Two spinless fermions in a tilted box with a barrier, in one dimension

Two spinless fermions (ħ = m = 1) move in the continuum between hard walls at x = ±3, in the potential v(x) = 0.1x + χ[0.75, 1.25], where χ is 1 on its interval and 0 elsewhere. They have the Gaussian repulsion w(r) = 2 exp(−r²). E is the lowest level, and E′ the second level.

Bounds, including those on one-particle levels and Onsager's cost, are rounded outwards (lower ones down, upper ones up). Tabulated gaps come from the printed numbers.

The lowest one-particle levels are:
orbital | free wavenumber | energy to first order in v | certified at least
1 | (1/6)π | 0.137 + 0.125 | 0.152
2 | (1/3)π | 0.548 + 0.123 | 0.720
3 | (1/2)π | 1.234 + 0.008 | 1.258
4 | (2/3)π | 2.193 + 0.118 | 2.289
5 | (5/6)π | 3.427 + 0.114 | 3.570
Dropping w gives E ≥ 0.152 + 0.720 = 0.872.

Onsager: w is positive definite, so the two particles with countercharges 0.7 and 0.6 at −1.5 and 1.25 have energy ≥ 0, self-terms included. In place of their repulsion, v gains 0.7w(|x + 1.5|) + 0.6w(|x − 1.25|), at a cost of ½(2 + 0.7² + 0.6²)w(0) + 0.42w(2.75) ≤ 2.851. The new levels give E ≥ 0.980 + 1.645 − 2.851 = −0.226, worse than dropping w.

A preliminary trial state gives E ≤ 1.01. Bazley's inequality w ≥ P[P(w + c)⁻¹P]⁻¹P − c holds for any projection P and shift c > 0. If P keeps the orbital products with energy under the cutoff 1.01 + c, all others stay at or above 1.01, and a finite matrix gives the bound. For the orbitals (1,2) alone, ⟨w⟩ ≈ 0.504 − 0.321 ≈ 0.183 would become 1/1.236 − 0.7 ≈ 0.109 at c = 0.7. The cutoff 1.71 keeps (1,2) and (1,3), where 1/(w + 0.7) ≈ [[1.236, −0.102], [−0.102, 1.184]]. From unrounded entries and orbital energies, H becomes [[0.988, 0.071], [0.071, 1.561]], which gives 0.979. The final trial state's main configurations in the first eight orbitals have these uncertified weights.
orbitals | energy | in that matrix's lowest state | in the final trial state
(1,2) | 0.152 + 0.720 = 0.872 | 0.9855 | 0.9609
(1,3) | 0.152 + 1.258 = 1.410 | 0.0145 | 0.0225
(2,3) | 0.720 + 1.258 = 1.978 | left out | 0.0121
(3,4) | 1.258 + 2.289 = 3.547 | left out | 0.0023
(2,4) | 0.720 + 2.289 = 3.009 | left out | 0.0008
(1,4) | 0.152 + 2.289 = 2.441 | left out | 0.0008
(4,5) | 2.289 + 3.570 = 5.859 | left out | 0.0003
all others | – | under 0.0005 | 0.0003

Rayleigh–Ritz gives upper bounds, and gaps are relative to w's effect, 0.134.
c | cutoff | states | lower | upper | gap | time
0.7 | 1.71 | 2 | 0.979 | 1.038 | 44% | 60 ms
3 | 4.01 | 7 | 1.0042 | 1.0090 | 3.6% | 50 ms
10 | 11.01 | 23 | 1.006092 | 1.006190 | 0.073% | 50 ms
30 | 31.01 | 76 | 1.006100 | 1.006120 | 0.015% | 60 ms
So 1.006100 ≤ E ≤ 1.006120. Even without w, the enclosures of the orbital energies would leave a gap of 1.8×10⁻⁵. The trial state has ⟨w⟩ ≈ 0.0953 and largest natural occupations 0.997, 0.997, 0.003, 0.003.

The same method encloses the other states.
state | bound without w | main orbitals and weight | lower | upper | minus E
second level | 1.410 | (1,3), 96% | 1.6170462 | 1.6170523 | [0.6109262, 0.6109523]
third level | 1.978 | (2,3), 97% | 2.163572 | 2.163588 | [1.157452, 1.157488]

Other repulsions give:
w | E | E′ − E
0.2 exp(−r²) | [0.89097, 0.89100] | [0.54339, 0.54343]
0.5 exp(−r²) | [0.91523, 0.91526] | [0.55320, 0.55325]
exp(−r²) | [0.95050, 0.95053] | [0.57139, 0.57144]
3 exp(−r²) | [1.04780, 1.04783] | [0.65025, 0.65030]